Is there a gap in a qubit chain with the moves 0001 ↔ 1001 and 0010 ↔ 1101?

Each site of an infinite chain has the states |0⟩, |1⟩, and H = Σhᵢ, where hᵢ acts on 4 consecutive sites as 3P₁ + P₂ + (1/2)P₃, with orthogonal projectors on
P₁: 2|0001⟩ − |1001⟩
P₂: 2|0010⟩ − |1101⟩
P₃: |0101⟩
Bound Δ, the infimum of the positive spectrum over all finite defects and domain walls between zero-energy states.

All bounds are rounded outwards (lower ones down, upper ones up).

Up to period 3, the repeating patterns on which no term acts are 0 and 1.

Upper bounds. H maps a finite defect in such patterns only to other shapes and positions of it, and any positive level among these is at least Δ. A search of hundreds of defects for low levels gave these examples:
- …111 00 111… and …111 000 111… form a closed class, which stays in place. On it 5H = [[3,−6], [−6,12]]. Here there is 1 zero mode, and the next level is 3.
- …111 0000 111… reaches more than 1000 shapes. Keeping 3, 10, 40, 200, 1000 of them, always adding the narrowest neighbour (widths up to 6, 9, 13, 18, 22), and minimizing ⟨H²⟩/⟨H⟩, which ignores zero modes, gives Δ ≤ 0.300, 0.0799, 0.00659, 0.00659, 0.00659.

On 5 sites, h₁+h₂ splits the strings on which it acts into connected classes:
00001 01001 (and 2 more with this spectrum): [[12,−6], [−6,3]]/5, eigenvalues 0, 3
00010 01101 10010 11101: [[16,−2,−6,0], [−2,1,0,0], [−6,0,7,−2], [0,0,−2,1]]/5, characteristic polynomial x(x − 1)(5x² − 20x + 3), eigenvalues 0, (10 − √85)/5, 1, (10 + √85)/5
00100 11010: [[4,−2], [−2,1]]/5, eigenvalues 0, 1
00101 11011: [[13,−4], [−4,2]]/10, characteristic polynomial 10x² − 15x + 1, eigenvalues (15 − √185)/20, (15 + √185)/20
01010 (and 2 more with this spectrum): 1/2

On 7 sites, h₁+h₂+h₃+h₄ has these lowest classes:
the 9 strings connected to 0000010: eigenvalues 0.00381, 0.0812, 0.156, 0.591, …
0000101 0011011 0100101 0111011 (and 3 more with this spectrum): [[37,−4,−12,0], [−4,2,0,0], [−12,0,19,−4], [0,0,−4,2]]/10, characteristic polynomial (10x² − 15x + 1)(10x² − 45x + 7), eigenvalues (15 − √185)/20, (45 − √1745)/20, (15 + √185)/20, (45 + √1745)/20
0010100 1101100 (and 2 more with this spectrum): [[13,−4], [−4,2]]/10, characteristic polynomial 10x² − 15x + 1, eigenvalues (15 − √185)/20, (15 + √185)/20
0010101 1100010 1101101 1110010 1111101: [[9,0,−2,0,0], [0,16,−2,−6,0], [−2,−2,2,0,0], [0,−6,0,7,−2], [0,0,0,−2,1]]/5, characteristic polynomial (x − 1)(625x⁴ − 3750x³ + 5475x² − 1150x + 12), eigenvalues 0.0110, 0.238, 1, 1.90, …
0100010 0101101 0110010 0111101: [[32,−4,−12,0], [−4,7,0,0], [−12,0,14,−4], [0,0,−4,2]]/10, characteristic polynomial 250x⁴ − 1375x³ + 1750x² − 625x + 12, eigenvalues 0.0203, 0.588, 1.04, 3.85

Lower bounds. Let εₘ be the least nonzero level of m consecutive terms with open ends. Terms more than 3 apart commute, so their products are ≥ 0, and ‖h‖ ≤ 3. Squaring the block and adding its translates, as Knabe did, then gives Δ ≥ (mεₘ − 3² × 3)/(m − 3), which no length below makes positive. A semidefinite program also looks for a γ for which H² − γH splits into positive m-term pieces and positive distant products, so Δ ≥ γ.
m | largest matrix | εₘ ≥ | in the class of | unknowns in the program | γ | seconds
4 | 9 | 0.00380 | 0000010 | 54 | fails (≈ −1.2) | 0.07
5 | 22 | 0.00380 | 00000100 | 197 | fails (≈ −0.45) | 0.1
6 | 48 | 0.00380 | 000001000 | 725 | fails (≈ −0.23) | 0.5
7 | 97 | 0.00247 | 0000010001 | 2768 | fails (≈ −0.047) | 7
8 | 198 | 0.00247 | 00000100011 | – | not run | 0.1
9 | 400 | 0.00247 | 000001000110 | – | not run | 0.3

So Δ ≤ 0.00659, and none of these lower bounds is positive.